The vertical singlet–triplet gap of 1,4-difluorobenzene, by partitioning

1,4-Difluorobenzene, C₆H₄F₂, has the SMILES Fc1ccc(F)cc1, whose order numbers its heavy atoms. It is held planar, with these (y, z) in Å and their images under y → −y and z → −z: F1 (0, −2.72), C2 (0, −1.37), C3 (1.22, −0.70). Hydrogens lie on the outer bisectors, with C–H = 1.09 Å. Ĥ is the Coulomb Hamiltonian of 10 π electrons (48 more are frozen) in 8 orbitals: π₁² π₂² π₃² π₄² π₅² of Hartree–Fock (RHF) in cc-pVDZ, and the 3 virtual π combinations closest to the STO-3G space. Its rounded integrals define a finite-basis problem, not the continuum one. Energies are in mEh, with totals counted from E(RHF) = −428.431 Eh. The Fock levels are π₁ −696 (41% each on F1 and F6), π₂ −691 (44% each on F1 and F6), π₃ −514, π₄ −366, π₅ −342 (27% each on C2 and C5), π₆ 206, π₇ 218 (32% each on C2 and C5) and π₈ 438 (17% each on C2 and C5). Percentages are uncertified weights of orbitals on atoms and, below, of vectors in excitations i → a of the RHF determinant (only the largest are listed). The active orbitals are then relaxed to minimize the mean energy of the two states below (CASSCF), and keep their names.

Bound G = E(triplet) − E(singlet) between the lowest states of each spin in these orbitals (labels in D₂h), from growing sets of perturbatively selected configurations. Bounds are rounded outwards. Widths are taken from the printed bounds; other table entries, intermediate steps and diagnostics use unrounded values.

As an exception, the bounds on G come from the printed bounds on the two energies. The Ritz bound U is rounded up.

Each set starts from the heaviest configuration in its spin's lowest state, as found by an untimed diagonalization. The kept configurations give a Ritz bound U, with residual r. Replacing Ĥ's block among the others by anything smaller gives a lower bound, as a small Schur complement. Two choices are a flat floor q, and a scaled diagonal U + κ(D − U), with D each configuration's mean energy. The best q and κ are found from that whole block, and proved by Cholesky factorizations. For small r, the scaled bound is usually about U − e₂/κ, where e₂ = Σr²/(D − U) is the second-order correction.

The singlet (320 ¹Ag states) starts from RHF's occupations. Its largest second-order terms are 17.6 (π₄ π₅ → π₆ π₇), 11.2 (π₄² → π₆²) and 10.2 (π₅² → π₇²). With a residual norm of 225.95 and q = 242, the flat bound is 122.10 − √(119.90² + 225.95²) ≈ −133.7.
kept | ms | U | ‖r‖ | q | flat bound | e₂ | κ | scaled bound | state that limits κ
1 | 37 | 2.3 | 226 | 242 | −133.7 | 70.9 | 0.35 | −128.3 | 16% π₃ → π₇
4 | 34 | −24.2 | 198 | 265 | −132.5 | 42.9 | 0.41 | −112.9 | 28% π₅² → π₇²
12 | 35 | −57.1 | 130 | 414 | −94.9 | 13.4 | 0.54 | −83.3 | 11% π₄² π₅² → π₆² π₇²
32 | 35 | −68.4 | 75.8 | 421 | −83.2 | 3.55 | 0.61 | −75.2 | 6.4% π₁² → π₆²
76 | 45 | −71.99 | 32.0 | 521 | −74.04 | 0.553 | 0.64 | −72.96 | 8.9% π₁² → π₆²
147 | 68 | −72.573 | 11.7 | 636 | −72.791 | 0.0606 | 0.68 | −72.669 | 19% π₁ π₂ π₃ π₅ → π₆² π₇²
With 76 kept, the scaled bound is 0.32 under the uncertified −72.637, and the flat one 1.4. Plain U − e₂ is no bound: with 1 kept it gives −68.6, above that −72.637.

The triplet (384 ³B₁u states) starts from π₄ → π₆. Left outside is a state that is 85% π₅ → π₇, too low for a useful κ. With a residual norm of 227.60 and q = 98, the flat bound is 137.00 − √(39.00² + 227.60²) ≈ −94.0.
kept | ms | U | ‖r‖ | q | flat bound | e₂ | κ | scaled bound | state that limits κ
1 | 27 | 176.0 | 228 | 98 | −94.0 | – | – | – | 85% π₅ → π₇
5 | 49 | 154.6 | 231 | 367 | 2.5 | 80.7 | 0.35 | 7.4 | 18% π₃ → π₈
20 | 48 | 95.2 | 145 | 512 | 45.6 | 19.9 | 0.55 | 57.8 | 8.1% π₃ π₅ → π₇²
38 | 53 | 80.2 | 98.8 | 526 | 54.1 | 7.77 | 0.59 | 64.1 | 8.2% π₃ π₅ → π₇²
89 | 65 | 73.1 | 55.1 | 787 | 68.1 | 1.95 | 0.64 | 69.6 | 7.0% π₁ π₃ π₅ → π₆² π₇
175 | 110 | 70.96 | 16.9 | 973 | 70.60 | 0.133 | 0.68 | 70.74 | 16% π₁ π₂ π₃ π₅ → π₆² π₇ π₈
With 89 kept, the scaled bound is 1.2 under the uncertified 70.812, and the flat one 2.7. Plain U − e₂ is no bound: with 5 kept it gives 73.9, above that 70.812. Ignoring the signs outside the kept 89, as Gershgorin's discs do, would cut κ from 0.64 to 0.05.

Factorizations show that no other symmetry of either spin in this space falls below its bound. Row by row, with the better lower bound, G lies in [−96.3, 304.3], [31.6, 267.5], [114.9, 178.5], [132.5, 155.4], [141.59, 146.06] and [143.313, 143.629]. The last is [3.8997, 3.9084] eV, with a width of 0.22% of the uncertified |G| = 143.4 mEh. In this space the singlet is lower, as row 2 is the first to show.